Casimir bounds for Ni₁₂ as an icosahedron

All 12 sites are Ni²⁺ (s = 1). H = Σ J Sᵢ·Sⱼ over 30 bonds (model values, cm⁻¹):
J = 8 on the path 1–2–…–12, 1–3, 1–6, 1–10, 1–12, 2–4, 2–9, 2–10, 3–5, 3–6, 4–8, 4–9, 5–7, 5–8, 6–12, 7–11, 7–12, 8–11, 9–11, 10–12
Bound E₀, the lowest of its 531,441 energies, by splitting H into solvable pieces.

Bounds are rounded outwards (lower ones down, upper ones up). Gaps, the slack and its shares come from the printed numbers.

If H is a sum of pieces, E₀ is at least the sum of their lowest eigenvalues. S(A) sums the spins on the sites A, so S(A)² = Σ s(s+1) + 2Σ Sᵢ·Sⱼ. Two such spins of sizes a and b, coupled to c (written a ⊗ b → c), have S(A)·S(B) = [c(c+1) − a(a+1) − b(b+1)]/2. Images are under the 120 symmetries generated by (1 2)(4 6)(7 8)(9 12), (3 10)(4 9)(5 11)(6 12) and (2 3)(5 9)(6 10)(7 11).

Minimizing each bond, E₀ ≥ −30×8×1×(1 + 1) = −480. That would need S₁·S(2,3,6,10,12) = −5×2 = −10, below its minimum −6.

A star is a site with some of its neighbours. A linear program shares the couplings among stars:
  4 S₁·S(2,3,6,10,12) ≥ −4×1×(5 + 1) = −24 [12 images]
Pairs in several pieces get their full J: 2×4 = 8 on 1–2 (and pairs equivalent by symmetry). So E₀ ≥ −12×24 = −288. No weights do better: ⟨Sᵢ·Sⱼ⟩ = −1.2 on 1–2 (and images) obeys all such inequalities at this energy. But it makes S(1,2,3)² = 6 + 2×(−3×1.2) = −1.2, below its minimum 0.

Adding triangles:
  2 S(1,2,3)² ≥ 0 [20 images]
Pairs in several pieces get their full J: 2×4 = 8 on 1–2 (and pairs equivalent by symmetry). Subtract the squares' s(s+1) terms, 120×2 = 240. So E₀ ≥ −240. Bicliques such as S(1,2)·S(3,10) gain nothing.

S(A)², S(B)² and S(A)·S(B) commute, so mixed pieces are solvable too, bonded or not:
  (528/191) S₁·S(2,3,6,10,12) + (88/191) S(2,3,6,10,12)² is least at 1 ⊗ 3 → 2: (528/191)×(−4) + (88/191)×12 = −1056/191 [12 images]
  −(24/191) S₁·S(2,4,5,7,9) + (4/191) S(2,4,5,7,9)² is least at 1 ⊗ 3 → 4: −(24/191)×3 + (4/191)×12 = −24/191 [120 images]
  −(16/191) S(1,2,3)·S(5,7,8) + (6/191) S(1,2,3)² + (6/191) S(5,7,8)² is least at 3 ⊗ 3 → 6: −(16/191)×9 + (6/191)×12 + (6/191)×12 = 0 [30 images]
Pairs in several pieces get their full J: 2×528/191 + 2×176/191 + 6×12/191 + 20×8/191 − 16/191 − 4×24/191 = 8 on 1–2; 2×176/191 + 16×8/191 − 6×16/191 − 16×24/191 = 0 on 1–4; 20×8/191 − 10×16/191 = 0 on 1–8 (and pairs equivalent by symmetry). Subtract the squares' s(s+1) terms, (8760/191)×2 = 17520/191. So E₀ ≥ −12×1056/191 − 120×24/191 − 17520/191 = −33072/191.

Any state's mean energy bounds E₀ from above. A collinear state with 2, 3, 6, 7, 8, 10 down frustrates 1–12, 2–3, 2–10, 3–6, 4–5, 4–9, 6–7, 7–8, 9–11, 11–12 and gives −20×8 + 10×8 = −80. In a coupled state Sᵢ acts as gᵢS(A) (projection theorem), with g = 1 at first. Joining A to B adds the energy K times the product S(A)·S(B), where K = Σ J gᵢgⱼ over the bonds between them:
  Align S(3,12) to 2: g = 1/2.
  Align S(4,10) to 2: g = 1/2.
  Align S(5,11) to 2: g = 1/2.
  S₂ with S(4,10), 1 ⊗ 2 → 1: product (2 − 2 − 6)/2 = −3, K = 2×8×(1/2) = 8, energy −24; g scales by (2 − 3)/2 = −1/2 and 3/2.
  S₁ with S(3,12), 1 ⊗ 2 → 1: product (2 − 2 − 6)/2 = −3, K = 2×8×(1/2) = 8, energy −24; g scales by (2 − 3)/2 = −1/2 and 3/2.
  S(2,4,10) with S₈, 1 ⊗ 1 → 2: product (6 − 2 − 2)/2 = 1, K = 8×(3/4) = 6, energy 6; g scales by 1/2 and 1/2.
  S(1,3,12) with S₇, 1 ⊗ 1 → 2: product (6 − 2 − 2)/2 = 1, K = 8×(3/4) = 6, energy 6; g scales by 1/2 and 1/2.
  S(1,3,7,12) with S₆, 2 ⊗ 1 → 1: product (2 − 6 − 2)/2 = −3, K = 8×(−1/4) + 2×8×(3/8) + 8×(1/2) = 8, energy −24; g scales by (6 − 3)/2 = 3/2 and −1/2.
  S(1,3,6,7,12) with S(5,11), 1 ⊗ 2 → 1: product (2 − 2 − 6)/2 = −3, K = 2×8×(1/2)×(9/16) + 8×(−1/2)×(1/2) + 2×8×(1/2)×(3/4) = 8.5, energy −25.5; g scales by (2 − 3)/2 = −1/2 and 3/2.
  S(2,4,8,10) with S₉, 2 ⊗ 1 → 1: product (2 − 6 − 2)/2 = −3, K = 8×(−1/4) + 2×8×(3/8) + 8×(1/2) = 8, energy −24; g scales by (6 − 3)/2 = 3/2 and −1/2.
  S(1,3,5,6,7,11,12) with S(2,4,8,9,10), 1 ⊗ 1 → 0: product (0 − 2 − 2)/2 = −2, K = 291/32, energy −18.1875.
So E₀ ≤ −4×24 + 2×6 − 25.5 − 18.1875 = −127.6875, with S = 0.

method | certified E₀ | relative gap to −148.47
30 bonds | ≥ −480.00 | 223%
+ 312 stars | ≥ −288.00 | 94%
+ 20 triangles | ≥ −240.00 | 62%
+ 30 bicliques | ≥ −240.00 | 62%
162 pieces as above | ≥ −173.16 | 17%
SDP, ⟨O†O⟩ ≥ 0 for O linear in the spins (3 moments, <0.1 s) | ≥ −214.67 | 45%
SDP, O quadratic (39 moments, <0.1 s) | ≥ −157.77 | 6.3%
collinear | ≤ −80.00 | 46%
coupled | ≤ −127.68 | 14%
matrix-product state (80 multiplets kept, S = 0, 1 s) | ≤ −148.47 | 0

Uncertified ⟨Sᵢ·Sⱼ⟩, averaged over images, in the matrix-product state (coupled state in brackets): −0.619 (−0.532) on 1–2. The last split's slack, −148.47 + 173.16 = 24.69, divides among its pieces by how far their means in that state (from unrounded correlations) exceed their minima:
piece | mean | minimum | share with images
−(24/191) S₁·S(2,4,5,7,9) + (4/191) S(2,4,5,7,9)² | 0.003 | −24/191 | 63%
(528/191) S₁·S(2,3,6,10,12) + (88/191) S(2,3,6,10,12)² | −5.10 | −1056/191 | 21%
−(16/191) S(1,2,3)·S(5,7,8) + (6/191) S(1,2,3)² + (6/191) S(5,7,8)² | 0.136 | 0 | 17%
Rounding makes the shares total 101%.